One proton and eight neutrons in the 0h11/2 shell with a schematic force: bounds on the lowest I = 27/2, T = 7/2 level

One proton and eight neutrons occupy one j = 11/2 orbit, a finite basis of 24 states. In MeV,
H = n₀ − 3 n₁ + 3 n₂ + 2 n₅ − 3 n₆ − 2 n₇ + n₁₀ − n₁₁,
where n_J counts the pairs of angular momentum J = 0, …, 11 (isospin 1 for even J, 0 for odd). Bound E, the lowest of the 14 levels with total spin I = 27/2 and isospin T = 7/2.

Bounds are rounded outwards (lower ones down, upper ones up), and the certificate's collected terms down. Gaps and percentages come from the printed numbers.

⟨H⟩ depends only on the mean n_J ≥ 0, so minimizing it under any conditions that every state obeys bounds E from below. There are 9·8/2 = 36 pairs, so E ≥ 36·(−3) = −108. Written as a sum over pairs, T² fixes Y = n₀ + n₂ + n₄ + n₆ + n₈ + n₁₀ at T(T + 1)/2 + 3·9·7/8 = 63/2. Likewise I² fixes X = 2 n₁ + 6 n₂ + 12 n₃ + 20 n₄ + 30 n₅ + 42 n₆ + 56 n₇ + 72 n₈ + 90 n₉ + 110 n₁₀ + 132 n₁₁ at I(I + 1) + 9·7·j(j + 1) = 783/4 + 9009/4 = 2448. These sum rules give −67.77, at n₆ ≈ 23.69, n₁₀ = 531/68 and n₁₁ = 9/2.

The square of the rank-k multipole operator (k = 2, …, 11) can't be negative. Recoupled into pairs, it is G_k = 9 + 2 Σ R_k(J) n_J ≥ 0, with R_k(J) = −12(−1)^J{11/2 11/2 J; 11/2 11/2 k} (a 6j symbol). The isovector one (k ≥ 1) is G′_k = 27 + 2 (Σ_(J even) − 3 Σ_(J odd)) R_k(J) n_J ≥ 0. The SO(5) quasi-spin Casimir gives n₀ = [(9 − v)(21 − v)/4 + t(t + 1) − 63/4]/12 at seniority v and reduced isospin t. State counting allows (v, t) = (3, 3/2), (3, 1/2), (5, 5/2) and (5, 3/2), with n₀ = 5/4, 1, 3/4 and 1/3, so 1/3 ≤ n₀ ≤ 5/4.

Of these 23 inequalities the minimum violates seven. Each step imposes the violated one that raises the bound most. Only the closest runners-up are named, and bounds come from the unrounded minima.
1. G₉ = 9 − (646646 n₀ − 167314 n₁ − 260338 n₂ + 253878 n₃ + 35853 n₄ − 249375 n₅ + 250705 n₆ − 144179 n₇ + 53767 n₈ − 12973 n₉ + 1859 n₁₀ − 121 n₁₁)/323323 is −9.41 there. Imposing G₉ ≥ 0 gives E ≥ −40.46, at n₁ = 9/2, n₂ ≈ 0.234, n₆ ≈ 14.73 and n₁₀ ≈ 16.54. In its place, G₅ (which was −12) would give −53.54, G₈ (which was −4.2) would give −58.19 and G′₁ (which was −7.0) would give −65.06.
2. G₅ = 9 − (14586 n₀ + 8466 n₁ − 102 n₂ − 5950 n₃ − 5695 n₄ − 307 n₅ + 4953 n₆ + 4269 n₇ − 2445 n₈ − 5625 n₉ + 4851 n₁₀ − 1089 n₁₁)/7293 is −17.2 there. Imposing G₅ ≥ 0 gives E ≥ −35.22, at n₆ ≈ 10.87, n₇ ≈ 4.21, n₈ ≈ 14.52, n₁₀ ≈ 6.11 and n₁₁ ≈ 0.288. In its place, n₀ ≥ 1/3 would give −37.28, G′₄ (which was −11) would give −39.00 and G′₂ (which was −6.8) would give −39.97.
3. G₂ = 9 + (10010 n₀ + 9170 n₁ + 7562 n₂ + 5330 n₃ + 2690 n₄ − 70 n₅ − 2590 n₆ − 4438 n₇ − 5110 n₈ − 4030 n₉ − 550 n₁₀ + 6050 n₁₁)/5005 is −15.5 there. Imposing G₂ ≥ 0 gives E ≥ −31.82, at n₁ ≈ 2.15, n₄ ≈ 2.48, n₆ ≈ 10.34, n₈ ≈ 10.65, n₁₀ ≈ 8.02 and n₁₁ ≈ 2.35. In its place, n₀ ≥ 1/3 would give −32.14.
4. Imposing n₀ ≥ 1/3 gives E ≥ −29.00, at n₀ = 1/3, n₁ ≈ 2.28, n₄ ≈ 2.16, n₆ ≈ 9.39, n₈ ≈ 11.71, n₁₀ ≈ 7.90 and n₁₁ ≈ 2.22. In its place, G′₂ (which was −9.1) would give −31.16.
5. G′₂ = 27 + (10010 n₀ − 27510 n₁ + 7562 n₂ − 15990 n₃ + 2690 n₄ + 210 n₅ − 2590 n₆ + 13314 n₇ − 5110 n₈ + 12090 n₉ − 550 n₁₀ − 18150 n₁₁)/5005 is −9.44 there. Imposing G′₂ ≥ 0 gives E ≥ −28.31, at n₀ = 1/3, n₁ ≈ 1.47, n₄ ≈ 3.22, n₆ ≈ 9.62, n₇ ≈ 0.886, n₈ ≈ 9.78, n₁₀ ≈ 8.55 and n₁₁ ≈ 2.14.
Now all 23 hold. For a certificate, subtract the conditions with rounded multipliers, collect terms, and give all 36 pairs the lowest coefficient:
H ≥ H − 3.08 G₉ − 0.679 G₅ − 0.3367 G₂ − 8.536 (n₀ − 1/3) − 0.07251 G′₂ − 3.231 (Y − 63/2) − 0.02137 (X − 2448)
≥ 118.1165 − 4.0675 n₀ − 4.0668 n₁ − 3.4670 n₂ + 1.4811 n₃ − 4.0671 n₄ − 1.0436 n₅ − 4.0675 n₆ − 4.0671 n₇ − 4.0673 n₈ − 2.4747 n₉ − 4.0674 n₁₀ − 4.0675 n₁₁
≥ 118.1165 − 36·4.0675 ≥ −28.32. The unrounded certificate, which isn't printed, proves the stronger −28.31.
Leaving out one group at a time, the linear program falls to −57.87 without the odd-rank G_k, to −32.14 without the even-rank G_k, to −31.16 without seniority and to −29.00 without the G′_k.

Trial states in this sector bound E from above. One of greatest G₂, with n_J ≈ 0.82, 0.35, 2.53, 0.37, 4.36, 0.48, 5.56, 0.36, 7.28, 1.06, 10.95, 1.89, gives E ≤ −0.01. The best I = 27/2, T = 7/2 vector in 53 determinants (20 ms), with n_J ≈ 0.34, 0.11, 1.89, 0.40, 3.90, 0.42, 7.24, 1.19, 7.98, 0.85, 10.15, 1.53, gives E ≤ −8.95. The best vector's excess of 19.37 MeV over −28.32 comes from the certificate's terms (multiplier times value in the unrounded state), led by 3.08·3.04 for G₉ (48%), 5.5486·0.395 for n₃ (11%), 0.679·2.80 for G₅ (10%), 1.5928·0.853 for n₉ (7%) and 3.0239·0.418 for n₅ (7%).

For O of the form a†a†a† (T1) or a†a†a (T2), the three-body terms of O†O + OO† ≥ 0 cancel, which leaves 61 matrix conditions on the n_J, of size ≤ 12. Step 5 violates 18, above all T2 at rank 7/2 and isospin 1/2. That one implies −42 n₀ − 60 n₁ + 60 n₂ − 11 n₃ + 26 n₄ + 51 n₅ − 18 n₆ + 33 n₇ + 2 n₈ + 55 n₉ − 4 n₁₀ − 22 n₁₁ ≥ 0, where step 5 has −224, and this cut alone gives −25.19. With all 61, a minimum (uncertified) has n_J ≈ 0.33, 0.00, 1.27, 0.00, 4.23, 0.27, 8.69, 1.57, 8.12, 0.37, 8.86, 2.29.
conditions | E ≥ | gap | time
sum rules | −67.77 | 1034% | <1 ms
linear program | −28.31 | 340% | 6 ms
+ T1 | −27.72 | 330% | 60 ms
+ T2 | −17.97 | 159% | 90 ms
Gaps to the upper bound are shares of the 5.69 MeV of binding below −3.26, the mean energy of all T = 7/2 states. So −17.97 ≤ E ≤ −8.95 MeV, with the lower bound from the T2 row, whose own certificate isn't printed.

Nearby spins have these numbers of levels, two lower bounds and upper bound.
I | levels | linear program | + T1, T2 | E ≤
19/2 | 25 | −30.36 | −20.74 | −13.41
21/2 | 22 | −29.91 | −20.13 | −10.78
23/2 | 20 | −29.42 | −19.47 | −10.71
25/2 | 17 | −28.89 | −18.75 | −9.99
27/2 | 14 | −28.31 | −17.97 | −8.95
29/2 | 11 | −27.69 | −17.10 | −8.93
31/2 | 9 | −27.03 | −16.15 | −7.85
33/2 | 6 | −26.32 | −15.14 | −7.11
A further trial vector, of unrestricted spin, puts the lowest T = 7/2 level at or below −14.87. Run on all 22 possible spins, listed or not, the linear program excludes none. Adding T1 and T2 leaves I ≤ 33/2, the least bound among the rest being −14.05 at I = 35/2.